8 repelling beads joined by 7 springs into a star with arms of 1, 3 and 3 springs

Classical beads a to h move in a plane. Each of the springs ab, bc, cd, de, df, fg, gh has the energy r²/2, and each of the 28 pairs of beads adds −ln r, r being their distance. Springs can cross. Enclose the lowest energy E₀.

Bounds are rounded outwards (lower ones down, upper ones up), the best c down, and energies in other dimensions up. Gaps come from the printed bounds.

For any w > 0, −ln r ≥ m(w) − wr²/2 with m = (1 + ln w)/2, and equality at w = 1/r². Giving each pair a weight w leaves Σ m(w) plus a quadratic form in the positions, with the matrix Ω = L − L(w), where L is the springs' graph Laplacian and L(w) that of the weights. So Ω ⪰ 0 proves E₀ ≥ Σ m(w).

Equal weights. The degrees are 1, 2, 2, 3, 1, 2, 2, 1, and det(λ − L) = λ(λ³ − 5λ² + 6λ − 1)(λ⁴ − 9λ³ + 26λ² − 27λ + 8). Its lowest nonzero root, 0.19806, must cover the eigenvalue 8w of L(w), so w = 0.02475 (rounded down) and E₀ ≥ −37.79.

Paths. There are 7, 7, 6, 5, 2, 1 pairs at graph distances D = 1, 2, 3, 4, 5, 6. Try w = c/D². By Cauchy–Schwarz a pair's r² is at most D times the sum of r² along a shortest path, so it loads each spring there by c/D, shared equally among such paths. The loads, divided by c, are
cd df: 1 + 3/2 + 4/3 + 4/4 + 2/5 + 1/6 = 5.4
bc fg: 1 + 2/2 + 3/3 + 3/4 + 2/5 + 1/6 = 4.3167
de: 1 + 2/2 + 2/3 + 2/4 = 3.1667
ab gh: 1 + 1/2 + 1/3 + 2/4 + 1/5 + 1/6 = 2.7
Loads up to 1 keep Ω ⪰ 0, so c ≈ 0.1852. The unrounded c gives m ≈ −0.3432, −1.0363, −1.4418, −1.7295, −1.9526, −2.1350 and E₀ ≥ −33.00. Testing Ω directly allows c = 0.2315, for −29.88.

Free weights. E is convex in the Gram matrix of the beads, so its minimum in 7 dimensions is easy to find, and its unrounded distances give the best w, here rounded down.
pairs | D | r | w | m
ab gh | 1 | 1.532 | 0.425 | 0.07217
bc fg | 1 | 2.105 | 0.225 | −0.24583
cd df | 1 | 2.497 | 0.16 | −0.41629
de | 1 | 1.403 | 0.508 | 0.16136
ac fh | 2 | 3.638 | 0.0755 | −0.79181
bd dg | 2 | 4.602 | 0.0472 | −1.02668
ce ef | 2 | 3.097 | 0.104 | −0.63168
cf | 2 | 4.896 | 0.0417 | −1.08863
ad dh | 3 | 6.134 | 0.0265 | −1.31531
be eg | 3 | 5.054 | 0.0391 | −1.12082
bf cg | 3 | 6.979 | 0.0205 | −1.44367
ae eh | 4 | 6.535 | 0.0234 | −1.37751
af ch | 4 | 8.503 | 0.0138 | −1.64154
bg | 4 | 9.044 | 0.0122 | −1.70316
ag bh | 5 | 10.558 | 0.00897 | −1.85693
ah | 6 | 12.066 | 0.00686 | −1.99102
Ω has the diagonal 0.42, 1.222, 1.36, 2.025, 0.159, 1.36, 1.222, 0.42, and exact elimination finds only the positive pivots 0.420, 0.435, 0.308, 0.346, 0.002, 0.198, 0.01. So E₀ ≥ −28.214. Weights of 14 digits (<0.01 s) give −28.191432, and with the best of 150 descents in 2D,
−28.191432 ≤ E₀ ≤ −28.191431.

Relative to the spring energy, which the virial theorem fixes at 14, the gap is 69% with equal weights, 34% with paths, 12% with the best c and under 0.0001% with free weights. The relaxed optimum spans 2 dimensions (numerically), with Σx² = 126, 4.83 along its principal axes. In 1D the best found is −27.599.